Ground state of a quantum graph with two independent loops and seven Dirichlet ends

The wires are AB, AC, BE, CD, CG, DF, DG, EH, FI, IJ, IK, JK, AO, BO, EO, FO, GO, JO, KO of length 1. On each, the Hamiltonian is −d²/dx². At an end marked O, ψ = 0. At the vertices A to K, ψ is continuous and its outgoing slopes add up to zero. Bound the lowest level λ₁.

Bounds are rounded outwards (lower ones down, upper ones up), and the tabulated energies are rounded up. Gaps come from the printed bounds.

The total length is 19, and cutting EH would isolate a part from O, so rearrangement onto an interval with one free end gives λ₁ ≥ π²/1444 ≥ 0.00683.

The torsion function w solves −w″ = 1. Its vertex values, named after the vertices, obey Σ(own − neighbour's)/ℓ = Σℓ/2, summed over a vertex's wires, of lengths ℓ:

6A − 2B − 2C = 3
−2A + 6B − 2E = 3
−2A + 6C − 2D − 2G = 3
−2C + 6D − 2F − 2G = 3
−2B + 6E − 2H = 3
−2D + 6F − 2I = 3
−2C − 2D + 6G = 3
−2E + 2H = 1
−2F + 6I − 2J − 2K = 3
−2I + 6J − 2K = 3
−2I − 2J + 6K = 3

So (A, B, C, D, E, F, G, H, I, J, K) = (1460, 1246, 2141, 2194, 1285, 1672, 1776, 1616, 1829, 1411, 1411)/662.

wire | ℓ | w, with x from the first end | maximum | ∫w | ∫w²
AB | 1 | 730/331 + 117x/662 − x²/2 | 2.221 at x = 117/662 | 2.127 | 4.535
AC | 1 | 730/331 + 506x/331 − x²/2 | 3.234 at C | 2.803 | 7.947
BE | 1 | 623/331 + 185x/331 − x²/2 | 2.038 at x = 185/331 | 1.995 | 3.982
CD | 1 | 2141/662 + 192x/331 − x²/2 | 3.402 at x = 192/331 | 3.358 | 11.275
CG | 1 | 2141/662 − 17x/331 − x²/2 | 3.234 at C | 3.042 | 9.279
DF | 1 | 1097/331 − 191x/662 − x²/2 | 3.314 at D | 3.003 | 9.073
DG | 1 | 1097/331 − 87x/662 − x²/2 | 3.314 at D | 3.082 | 9.532
EH | 1 | 1285/662 + x − x²/2 | 2.441 at H | 2.274 | 5.195
FI | 1 | 836/331 + 244x/331 − x²/2 | 2.797 at x = 244/331 | 2.728 | 7.446
IJ | 1 | 1829/662 − 87x/662 − x²/2 | 2.763 at I | 2.530 | 6.438
IK | 1 | 1829/662 − 87x/662 − x²/2 | 2.763 at I | 2.530 | 6.438
JK | 1 | 1411/662 + x/2 − x²/2 | 2.256 at x = 1/2 | 2.215 | 4.907
AO | 1 | 730/331 − 1129x/662 − x²/2 | 2.205 at A | 1.186 | 1.813
BO | 1 | 623/331 − 915x/662 − x²/2 | 1.882 at B | 1.024 | 1.346
EO | 1 | 1285/662 − 477x/331 − x²/2 | 1.941 at E | 1.054 | 1.426
FO | 1 | 836/331 − 1341x/662 − x²/2 | 2.526 at F | 1.346 | 2.345
GO | 1 | 888/331 − 1445x/662 − x²/2 | 2.683 at G | 1.425 | 2.631
JO | 1 | 1411/662 − 540x/331 − x²/2 | 2.131 at J | 1.149 | 1.700
KO | 1 | 1411/662 − 540x/331 − x²/2 | 2.131 at K | 1.149 | 1.700

For a positive function, the least value of −w″/w is a lower bound (Barta), so λ₁ ≥ 1/max w ≥ 0.2939. As a trial state, w gives λ₁ ≤ ∫w/∫w² ≈ 40.02/99.01, at most 0.4043.

Grounding one more vertex (ψ = 0 there) gives a lowest level of at most λ₂. The new torsion function peaks at 2.633 for A, 3.108 for B, 2.384 for C, 2.292 for D, 3.282 for E, 2.453 for F, 2.429 for G, 3.344 for H, 2.944 for I, 3.186 for J and 3.186 for K. With D grounded it has A = 130/89, B = 141/89, C = 231/178, E = 319/178, F = 6/5, G = 83/89, H = 204/89, I = 21/10, J = 9/5, K = 9/5 and peaks at H, so Barta gives λ₂ ≥ 0.436.

With more digits, the energy of w is 40.021/99.008 ≈ 0.40422, and its variance is 19/99.008 − 0.40422² ≈ 0.02851. Temple's bound is 0.40422 − 0.02851/(0.436 − 0.40422), which leaves nothing. Each further step solves −v″ = w and replaces w by v. The table gives its energy and variance, and Temple's bound both with λ₂ ≥ 0.436 and with λ₂ ≥ 0.601, which an exact count of levels proves.

step | upper | variance | lower, with 0.436 | with 0.601 | smaller gap/upper | time so far
1 | 0.4043 | 0.02851 | no bound | 0.2593 | 36% | <1 ms
2 | 0.39224 | 0.00137 | 0.3609 | 0.3856 | 1.7% | 3 ms
3 | 0.38944 | 0.000384 | 0.3811 | 0.3876 | 0.47% | 6 ms
4 | 0.388593 | 0.0001155 | 0.38615 | 0.38804 | 0.14% | 9 ms

With the bound on λ₂ at 1.55 times the last energy, this converges slowly. On a wire of length ℓ, a solution of energy k² is fixed by its end values, which allows an exact count. The number of levels below k² is Σ⌊kℓ/π⌋ plus the number of negative Gaussian pivots of the vertex matrix with diagonal Σ cot kℓ and off-diagonals −1/sin kℓ.

Here every kℓ is below π, so only the pivots count.

k | pivots, A to K | count
0.623 | 4.18, 3.47, 3.33, 3.29, 3.28, 3.28, 0.652, 0.443, 2.39, 2.95, 0.0051 | 0
0.6231 | 4.17, 3.47, 3.33, 3.29, 3.28, 3.28, 0.651, 0.443, 2.39, 2.94, −0.0013 | 1

The count alone gives 0.38812 ≤ λ₁ ≤ 0.38826.